Spectral gap of a quantum graph with 14 vertices and 19 wires

The wires are AC, BE, DL, EF, FH, GL of length 1; BD, CI, JK of length 2; BH, CH, EG, GI, HJ, IN, JL of length 3; AB, AD, FM of length 4. The Hamiltonian is −d²/dx², with ψ continuous and outgoing slopes that add up to zero at each vertex, so λ₁ = 0. Bound the gap λ₂. Does deleting a wire raise it or lower it?

Bounds are rounded outwards (lower ones down, upper ones up). Percentages and ratios come from the printed bounds.

Cutting FM, IN or JK disconnects the graph, so rearrangement compares it only with an interval of the same length 45 (Nicaise): λ₂ ≥ π²/2025 ≥ 0.00487.

From above, take ψ linear on each wire, with A = 2, B = −1, C = 3, D = 0, E = −2, F = −3, G = 1, H = −2, I = 6, J = −3, K = −4, L = 0, M = −8, N = 10.

wire | ℓ | ∫ψ′² | ∫ψ | ∫ψ²
AB | 4 | 9/4 | 2 | 4
AC | 1 | 1 | 5/2 | 19/3
AD | 4 | 1 | 4 | 16/3
BD | 2 | 1/2 | −1 | 2/3
BE | 1 | 1 | −3/2 | 7/3
BH | 3 | 1/3 | −9/2 | 7
CH | 3 | 25/3 | 3/2 | 7
CI | 2 | 9/2 | 9 | 42
DL | 1 | 0 | 0 | 0
EF | 1 | 1 | −5/2 | 19/3
EG | 3 | 3 | −3/2 | 3
FH | 1 | 1 | −5/2 | 19/3
FM | 4 | 25/4 | −22 | 388/3
GI | 3 | 25/3 | 21/2 | 43
GL | 1 | 1 | 1/2 | 1/3
HJ | 3 | 1/3 | −15/2 | 19
IN | 3 | 16/3 | 24 | 196
JK | 2 | 1/2 | −7 | 74/3
JL | 3 | 3 | −9/2 | 9
all | 45 | 146/3 | −1/2 | 1535/3

With its mean removed, λ₂ ≤ (146/3)/(1535/3 − (−1/2)²/45) = 8760/92099 ≤ 0.09512.

On all such functions, ∫ψ′² − 0.093∫ψ² has the diagonal (1.221, 1.773, 1.647, 1.533, 2.178, 2.064, 1.450, 1.69, 0.9187, 0.9187, 0.438, 2.178, 0.126, 0.2403) and the off-diagonals −1.0155 for ℓ = 1, −0.531 for ℓ = 2, −0.3798 for ℓ = 3 and −0.312 for ℓ = 4. Of its pivots 1.22, 1.69, 0.763, 1.07, 1.36, 1.30, 1.28, −0.458, 1.57, 0.973, 0.148, 1.97, 0.065, 0.0055, one is negative, so these functions' gap exceeds 0.093. The rest of a general ψ vanishes at the vertices, adds its energy without a cross term, and costs at least π²/16. By Cauchy–Schwarz, 1/λ₂ ≤ 1/0.093 + 16/π², so λ₂ ≥ 0.08081. Dividing the wires into equal elements, the same two arguments give:

length | nodes | lower | upper | width/upper | time
1 | 40 | 0.08715 | 0.08794 | 0.90% | 4 ms
1/2 | 85 | 0.08726 | 0.08746 | 0.23% | 8 ms
1/4 | 175 | 0.087290 | 0.087339 | 0.056% | 20 ms
1/8 | 355 | 0.087296 | 0.087309 | 0.015% | 0.1 s

On a wire of length ℓ, a solution of energy k² is fixed by its end values, which allows an exact count. The number of levels below k² is Σ⌊kℓ/π⌋ plus the number of negative Gaussian pivots of the vertex matrix with diagonal Σ cot kℓ and off-diagonals −1/sin kℓ.

Here every kℓ is below π, so only the pivots count.

k | pivots, A to N | count
0.29546 | 4.11, 5.72, 2.58, 3.55, 4.57, 4.40, 4.34, −1.75, 5.11, 3.28, 0.509, 6.62, 0.192, 5.2×10⁻⁵ | 1
0.29547 | 4.10, 5.72, 2.58, 3.55, 4.57, 4.40, 4.34, −1.75, 5.10, 3.28, 0.509, 6.62, 0.192, −7.9×10⁻⁵ | 2

The count alone gives 0.0872966 ≤ λ₂ ≤ 0.0873026, and its lower bound is 18 times the first one.

Deleting a wire removes both a connection and some length. The same count is repeated for each wire that lies on a loop.

deleted | trial ψ at its vertices | new λ₂ ≥ | new λ₂ ≤ | change of midpoint
CH | 3, −2 | 0.066149 | 0.066150 | −24%
GI | 1, 6 | 0.062208 | 0.062209 | −29%
AB | 2, −1 | 0.081905 | 0.081906 | −6.2%
CI | 3, 6 | 0.052543 | 0.052544 | −40%
EG | −2, 1 | 0.077270 | 0.077272 | −11%
JL | −3, 0 | 0.068832 | 0.068833 | −21%
AD | 2, 0 | 0.085814 | 0.085815 | −1.7%
AC | 2, 3 | 0.072667 | 0.072668 | −17%
BD | −1, 0 | 0.082822 | 0.082823 | −5.1%
BE | −1, −2 | 0.082278 | 0.082279 | −5.8%
BH | −1, −2 | 0.087214 | 0.087215 | −0.1%
EF | −2, −3 | 0.067236 | 0.067237 | −23%
FH | −3, −2 | 0.068001 | 0.068002 | −22%
GL | 1, 0 | 0.070705 | 0.070707 | −19%
HJ | −2, −3 | 0.069517 | 0.069518 | −20%
DL | 0, 0 | 0.087070 | 0.087071 | −0.26%

Among these, the largest fall is 40%, for CI.